Two equal rooms joined by one door

The hard box 0 < x < 10, 0 < y < 7 has a thin hard wall at x = 5, open for 1 < y < 5. Bound the lowest levels of the continuum −∇².

Bounds, including those on the lowest level's shift, are rounded outwards (lower ones down, upper ones up). Gaps and the shift come from the printed numbers.

Without the wall, the first levels are 149π²/4900 = 0.3001 and 74π²/1225 = 0.5962. With the door shut, the first is 74π²/1225 = 0.5962. At energy E, the mode sin qy with q = mπ/7 has κ = √(q² − E), and with unit value at the wall and zero at both ends, its slope drops there by D = 2κ coth 5κ.

Weinstein's method lowers the levels by relaxing ψ = 0 on the wall to the single condition ∫gψ dy = 0. Take g = 1 on (0, 0.75), 9 on (0.75, 1), 12 on (5, 5.25) and 2 on (5.25, 7), so that G = ∫g sin qy dy = [1 + 8 cos(3q/4) − 9 cos(q) + 12 cos(5q) − 10 cos(21q/4) − 2 cos(7q)]/q. At E = 0.381:

m | κ | D | G | G²/D ≤
1 | 0.42377i | −0.5174 | 4.527 | −39.60
2 | 0.6517 | 1.307 | −3.372 | 8.70
3 | 1.1966 | 2.393 | 6.680 | 18.65
4 | 1.6857 | 3.371 | 1.098 | 0.36
5 | 2.1574 | 4.315 | 1.477 | 0.51
6 | 2.621 | 5.242 | 4.129 | 3.26
7 | 3.0804 | 6.161 | 0.450 | 0.04
8 | 3.537 | 7.074 | −0.729 | 0.08
9 | 3.9917 | 7.983 | 2.576 | 0.84
10 | 4.4453 | 8.891 | −3.923 | 1.74

The later terms add at most 4.98, for a total of at most −0.44. A negative total means that the constraint removes the one level below E, so λ₁ ≥ 0.381. From above, let ψ solve −∇²ψ = Eψ in each room. Across the door it is piecewise linear, with 0 at the ends and 3 at 1.5, 6 at 3 and 4 at 4.5. Its transform is F = [−6 sin(q) + 4 sin(3q/2) + 10/3 sin(3q) + 20/3 sin(9q/2) − 8 sin(5q)]/q². At E = 0.396:

m | κ | D | F | F²D ≤
1 | 0.44111i | −0.6497 | 14.359 | −133.9
2 | 0.6401 | 1.284 | 4.024 | 20.8
3 | 1.1903 | 2.381 | −5.410 | 69.7
4 | 1.6813 | 3.363 | −1.146 | 4.5
5 | 2.154 | 4.308 | −0.098 | 0.1
6 | 2.618 | 5.236 | −1.604 | 13.5
7 | 3.078 | 6.156 | 0.270 | 0.5
8 | 3.535 | 7.070 | −0.032 | 0.1
9 | 3.990 | 7.980 | −0.588 | 2.8
10 | 4.4437 | 8.887 | 1.001 | 9.0

The later terms add at most 11.5, for a total of at most −1.4. This has the sign of ∫|∇ψ|² − Eψ², so λ₁ ≤ 0.396. With several functions of each kind the sums become matrices, whose negative eigenvalues count the levels. The first row below starts afresh, with a constant g on each piece of wall and a single hat function in each door, and later rows subdivide these, most finely near the wall's tips. Levels that the first row already fixes to within 0.05% are left out.

functions g, ψ | λ₁ | λ₃ | λ₄ | λ₅ | λ₁'s gap/shift | time
2, 1 | 0.362 to 0.422 | 1.044 to 1.122 | 1.173 to 1.201 | 1.200 to 1.283 | 29% | 90 ms
7, 5 | 0.3835 to 0.3922 | 1.060 to 1.075 | 1.200 to 1.201 | 1.211 to 1.227 | 4.2% | 0.1 s
13, 11 | 0.3860 to 0.3881 | 1.063 to 1.067 | 1.200 to 1.201 | 1.215 to 1.219 | 1.0% | 0.2 s
27, 21 | 0.38685 to 0.38707 | 1.064 to 1.065 | 1.200 to 1.201 | 1.216 to 1.217 | 0.11% | 0.2 s

The shift of λ₁ from the shut room is 0.2091 to 0.2094, and the table divides by the first. This shift is also the splitting from the lowest odd state, since that ignores the door.